Γ₈⊗(e + t₂) Jahn–Teller model with anharmonicity: fifth level of a sector

An electronic quartet is coupled to five degenerate vibrations aᵢ through Hermitian 4×4 matrices with ΓᵢΓₖ + ΓₖΓᵢ = 2δᵢₖ. Their number of quanta, N = Σaᵢ†aᵢ, has no cut-off, and in units of one quantum
H = N + 0.1N(N − 1) + 1.5ΣᵢΓᵢ(aᵢ + aᵢ†).
Enclose the fifth-lowest eigenvalue E among the states that H connects to a state of one quantum that ΣΓᵢaᵢ annihilates.

Bounds are rounded outwards (lower ones down, upper ones up). Gaps come from the printed numbers.

With A = ΣΓᵢaᵢ, anticommutation gives AA† + A†A = 2N + 5. So repeated A† generates a chain from N = 1, along which A†A takes the values 0, 7, 2, 9, 4, …. In this chain d(n) = ⟨n|H|n⟩ and β(n) = ⟨n−1|H|n⟩², counting sites from 0.
d(2j) = (2j+1) + 0.1(2j+1)(2j) = 0.4j² + 2.2j + 1, β(2j) = 2.25(2j).
d(2j+1) = (2j+2) + 0.1(2j+2)(2j+1) = 0.4j² + 2.6j + 2.2, β(2j+1) = 2.25(2j+7).
Thus d = 1, 2.2, 3.6, 5.2, 7, 9, 11.2, 13.6, … and β = 0, 15.75, 4.5, 20.25, 9, 24.75, 13.5, 29.25, ….

For any weight q > 0, a link can lower the energy by at most qψ(n)² + (β/q)ψ(n−1)², by a completed square. So H ≥ diag R, with R(n) = d(n) − q(n) − β(n+1)/q(n+1) and q(0) = 0. For the tail, q(2j) = 0.6(2j) and q(2j+1) = 0.6(2j+7) give
R(2j) = 0.4j² + 2.2j + 1 − 0.6(2j) − 3.75 = 0.4j² + j − 2.75,
R(2j+1) = 0.4j² + 2.6j + 2.2 − 0.6(2j+7) − 3.75 = 0.4j² + 1.4j − 5.75.
Beyond site 12, R(n) ≥ R(13) = 17.05 ≥ x = 6.201, so there the pivots of H − x, eliminated inwards by p(n) = d(n) − x − β(n+1)/p(n+1), are at least q(n). From q(13) = 11.4, rounding down:
p(12): 22.399 − 42.75/11.4 → 18.649
p(11): 18.999 − 27/18.649 → 17.551
p(10): 15.799 − 38.25/17.551 → 13.619
p(9): 12.799 − 22.5/13.619 → 11.146
p(8): 9.999 − 33.75/11.146 → 6.971
p(7): 7.399 − 18/6.971 → 4.816
p(6): 4.999 − 29.25/4.816 → −1.075
p(5): 2.799 + 13.5/1.075 → 15.357
p(4): 0.799 − 24.75/15.357 → −0.813
p(3): −1.001 + 9/0.813 → 10.069
p(2): −2.601 − 20.25/10.069 → −4.613
p(1): −4.001 + 4.5/4.613 → −3.026
p(0): −5.201 + 15.75/3.026 → 0.003
With four negative pivots, Sylvester's law of inertia allows at most four levels below x, so E ≥ 6.201.

Cutting the chain after site 12 can only raise each level (Ritz). At x = 6.203, rounding up:
p(12): 22.397 → 22.397
p(11): 18.997 − 27/22.397 → 17.792
p(10): 15.797 − 38.25/17.792 → 13.648
p(9): 12.797 − 22.5/13.648 → 11.149
p(8): 9.997 − 33.75/11.149 → 6.97
p(7): 7.397 − 18/6.97 → 4.815
p(6): 4.997 − 29.25/4.815 → −1.077
p(5): 2.797 + 13.5/1.077 → 15.332
p(4): 0.797 − 24.75/15.332 → −0.817
p(3): −1.003 + 9/0.817 → 10.013
p(2): −2.603 − 20.25/10.013 → −4.625
p(1): −4.003 + 4.5/4.625 → −3.03
p(0): −5.203 + 15.75/3.03 → −0.004
Five are negative, so E < 6.203.

Likewise, with more digits and enough sites to converge, for levels 1 to 6:
level | uncoupled | lower | upper
1 | 1 | −2.9785 | −2.9784
2 | 2.2 | −0.7174 | −0.7173
3 | 3.6 | 2.1820 | 2.1821
4 | 5.2 | 5.3013 | 5.3014
5 | 7 | 6.2020 | 6.2021
6 | 9 | 9.1395 | 9.1396
Levels 4 and 5 stay at least 0.900 apart.

Levels 4 to 6 have the mean spacing D ≈ 1.92. Each row is a separate certificate, whose pivots keep more digits than the worked ones.
last site kept | lower (pivots) | upper (chain cut there) | gap/D | time
4 | −1.4 (tail) | 10.8 | 6.4 | 4 ms
5 | 2.05 (tail) | 9.30 | 3.8 | 4 ms
7 | 5.98 | 6.80 | 0.43 | 4 ms
10 | 6.1975 | 6.2065 | 0.0047 | 5 ms
12 | 6.201976 | 6.202048 | 3.8e-5 | 4 ms
15 | 6.2020182431 | 6.2020182520 | 4.6e-9 | 6 ms
(tail): set by the least R further out.

The uncertified eigenvector's largest weights are 22% on site 1, 20% on site 7 and 16% on site 6, with ⟨N⟩ ≈ 5.04.